Bose–Bose mixture on the body-centred cubic lattice at filling 1/2 + 1/2

Each site of the infinite body-centred cubic lattice holds any number of bosons a and b, with n = n_a + n_b. A site has 8 neighbours.
H = −Σ_⟨ij⟩ K_ij + Σ u_i, with K_ij = a_i†a_j + b_i†b_j + h.c. and u = 6n_a(n_a − 1) + 6n_b(n_b − 1) + 18n_a n_b.
Bound e, the lowest energy per site at mean density ⟨n_a⟩ = 1/2 and ⟨n_b⟩ = 1/2.

Bounds and percentage ranges are rounded outwards (lower ends down, upper ends up). Gaps and other percentages come from the printed numbers.

Anderson's bound writes H as a sum of overlapping cluster Hamiltonians h, each at least its lowest level. Single bonds need no chemical potential here. Each h conserves N = Σ n, so small N can be diagonalized (levels at or near the minimum are rounded down, to certified floors). For the tail of large N, h is bounded by a sum of one-site floors, since ±K_ij ≤ n_i + n_j, and minimizing over the composition gives u ≥ 6n² − 6n.
A bond has h = −K₁₂ + (1/8)(u₁ + u₂). On |a, b⟩, |ab, 0⟩ (symmetrized) it is [0, −2; −2, 9/4]. For N = 0…3 the lowest levels, with their (N_a, N_b), are 0, −1 (1, 0), −1.3861 (2, 0), −1.041 (3, 0). For whole n the floor is 0.75n² − 1.75n ≥ 0.6n − 1.7 on each end, so h ≥ 0.6N − 3.4, which is at least −1 from N = 4 on. So e ≥ 4 × (−1.3861) ≥ −5.545.

Trial states bound e from above. The best Gutzwiller product of one-site states that was found without phase separation has probabilities P(0), P(1), … ≈ 0.209, 0.596, 0.181, 0.013, 0.001, <0.001, … with |⟨a⟩| = 0.64 and |⟨b⟩| = 0.64. From its unrounded amplitudes, on-site energy 3.155 and hopping −6.489 give e ≤ −3.334. Products of clusters of 2 sites, holding 1/8 of the bonds, give −3.345. Those of 3 sites, holding 1/6 of the bonds, give −3.349. Separating the species, each at density 1, in a cluster product, gives 1/2 × (−3.951) + 1/2 × (−3.951), or e ≤ −3.951.

In the table, a cluster's bonds first have equal weights within a class, each with its share of its ends. Then each u, n_a, n_b and bond gets its own weight. The chemical potential is optimized for every entry. Sectors up to the listed N are certified one by one, on symmetric states, which hold the lowest level by Perron–Frobenius. Gaps from the reweighted bounds to −3.951 are relative to T = 6.90, the size of the hopping energy in the phase-separated state.
clusters | sites | N ≤ | states in the largest sector | e ≥ (equal) | e ≥ (reweighted) | gap | seconds
bonds | 2 | 18 | 50 | −5.545 | −5.545 | 23% | 0.8
pairs of adjacent bonds | 3 | 7 | 78 | −4.980 | −4.945 | 14% | 0.4
4-rings | 4, 4 | 8 | 177 | −4.722 | −4.722 | 11% | 1

For the 4-rings, leaving the weights of n, of u or of the bonds unoptimized gives −4.722, −4.722 or −4.722. With all weights free, also making equivalent sites agree on every P(n) up to n = 4 adds nothing visible. Thus −4.722 ≤ e ≤ −3.951, and the Gutzwiller bound is too high by 8.9% to 21% of T.

With the hopping scaled by s, using reweighted 4-rings:
s | e ≥ | Gutzwiller e ≤
1/4 | −0.352 | 0.000
1/2 | −1.435 | −0.509
3/4 | −2.983 | −1.789
5/4 | −6.548 | −5.009
3/2 | −8.421 | −6.761
2 | −12.247 | −10.402
As e is concave in s, the true hopping energy at s = 1 is at least (−12.247 + 3.951)/1 = −8.296 and at most (−3.951 + 1.435)/0.5 = −5.032.